Bosons with frustrated hopping on the checkerboard lattice at filling 1/3

Each site of the infinite checkerboard lattice (a square lattice with both diagonals in every second square) holds any number of bosons, n = b†b. A site has 4 square bonds and 2 diagonal bonds.
H = Σ_square K_ij + 2 Σ_diagonal K_ij + Σ u_i, with K_ij = b_i†b_j + h.c. and u = 15n(n − 1).
Bound e, the lowest energy per site at mean density ⟨n⟩ = 1/3.

Bounds and percentage ranges are rounded outwards (lower ends down, upper ends up). Gaps and other percentages come from the printed numbers.

Anderson's bound writes H as a sum of overlapping cluster Hamiltonians h, each at least its lowest level. A chemical potential handles the density: replacing u by v = u + 8n shifts e by 8/3. Each h conserves N = Σ n, so small N can be diagonalized (levels at or near the minimum are rounded down, to certified floors). For the tail of large N, h is bounded by a sum of one-site floors, since ±K_ij ≤ n_i + n_j.
A square bond has h = K₁₂ + (1/8)(v₁ + v₂). On |0, 2⟩, |1, 1⟩, |2, 0⟩ it is [23/4, √2, 0; √2, 2, √2; 0, √2, 23/4]. For N = 0…2 the lowest levels are 0, −0.0001, 1.134. For whole n the floor is 1.875n² − 1.875n ≥ 0 on each end, so h ≥ 0 for all N.
A diagonal bond has 2 times the h of a square bond.
So e ≥ −8/3 + 2 × (−0.0001) − 0.0002 ≥ −2.668.

For the star of bonds around a site, let h be 0.52u + 2.53n at the centre, plus the mean of 0.26u + 0.92n + 2K over its 4 square neighbours, plus the mean of 0.22u + 1.16n + 2K over its 2 diagonal neighbours. For N = 0…8 the lowest levels are 0, −0.543, −0.7363, −0.7365, −0.572, −0.227, 0.385, 1.567, 3.25. For whole n the floor is 7.8n² − 9.27n ≥ 2n − 3.47 on the centre, 0.975n² − 1.245n ≥ 2n − 2.59 on each of 4 tips and 1.65n² − 2.07n ≥ 2n − 2.42 on each of 2 tips, so h ≥ 2N − 18.67, which is at least −0.67 from N = 9 on. The stars add up to H with u replaced by u + 4.61n, so e ≥ −461/300 − 0.7365 ≥ −2.274.

Trial states bound e from above. The best Gutzwiller product of one-site states that was found has probabilities P(0), P(1), … ≈ 0.669, 0.329, 0.002, <0.001, … with |⟨b⟩| = 0.51; its phases are optimized over a 4-site cell. From its unrounded amplitudes, on-site energy 0.0678 and hopping −1.0306 give e ≤ −0.962. Products of clusters of 2 sites, holding 1/2 of the diagonal bonds, give −1.022. Those of 3 sites, holding 2/3 of the diagonal bonds, give −1.055. Those of 4 sites, holding 1/2 of the square bonds and 1/2 of the diagonal bonds, give −1.028.

In the table, a cluster's bonds first have equal weights within a class, each with its share of its ends. Then each u, n and bond gets its own weight. The chemical potential is optimized for every entry. Sectors up to the listed N (lower for a row's smaller clusters) are certified one by one. A star's rim is the bonds among its tips. A 4-clique is four mutually bonded sites. Gaps from the reweighted bounds to −1.055 are relative to T = 1.09, the size of the hopping energy in the cluster product.
clusters | sites | N ≤ | states in the largest sector | e ≥ (equal) | e ≥ (reweighted) | gap | seconds
bonds | 2, 2 | 24 | 25 | −2.667 | −2.667 | 148% | 0.2
pairs of adjacent bonds of one class | 3, 3 | 4 | 15 | −2.667 | −2.667 | 148% | 0.07
triangles | 3 | 4 | 15 | −1.778 | −1.501 | 41% | 0.04
4-rings + diagonal bonds | 4, 2 | 5 | 56 | −2.667 | −2.510 | 133% | 0.09
4-cliques | 4 | 5 | 56 | −1.334 | −1.334 | 26% | 0.04
stars | 7 | 8 | 3003 | −2.285 | −2.274 | 112% | 14
stars with their rims | 7 | 8 | 3003 | −1.334 | −1.334 | 26% | 13

At the optimum the 4-site cluster has N = 0, 1 and 2 with weights 0.03, 0.60 and 0.37, and P(n) ≈ 0.667, 0.333, <0.001, …, against 0.668, 0.331, 0.001, <0.001, … in the cluster product. Thus −1.334 ≤ e ≤ −1.055, and the Gutzwiller bound is too high by 8.5% to 35% of T.

With the hopping scaled by s, using reweighted 4-cliques:
s | e ≥ | Gutzwiller e ≤ | its largest |⟨b⟩|
1/4 | −0.334 | −0.227 | 0.48
1/2 | −0.667 | −0.463 | 0.49
3/4 | −1.001 | −0.709 | 0.50
5/4 | −1.667 | −1.224 | 0.51
3/2 | −2.001 | −1.492 | 0.52
2 | −2.667 | −2.046 | 0.53
As e is concave in s, the true hopping energy at s = 1 is at least (−2.667 + 1.055)/1 = −1.612 and at most (−1.055 + 0.334)/0.75 < −0.961.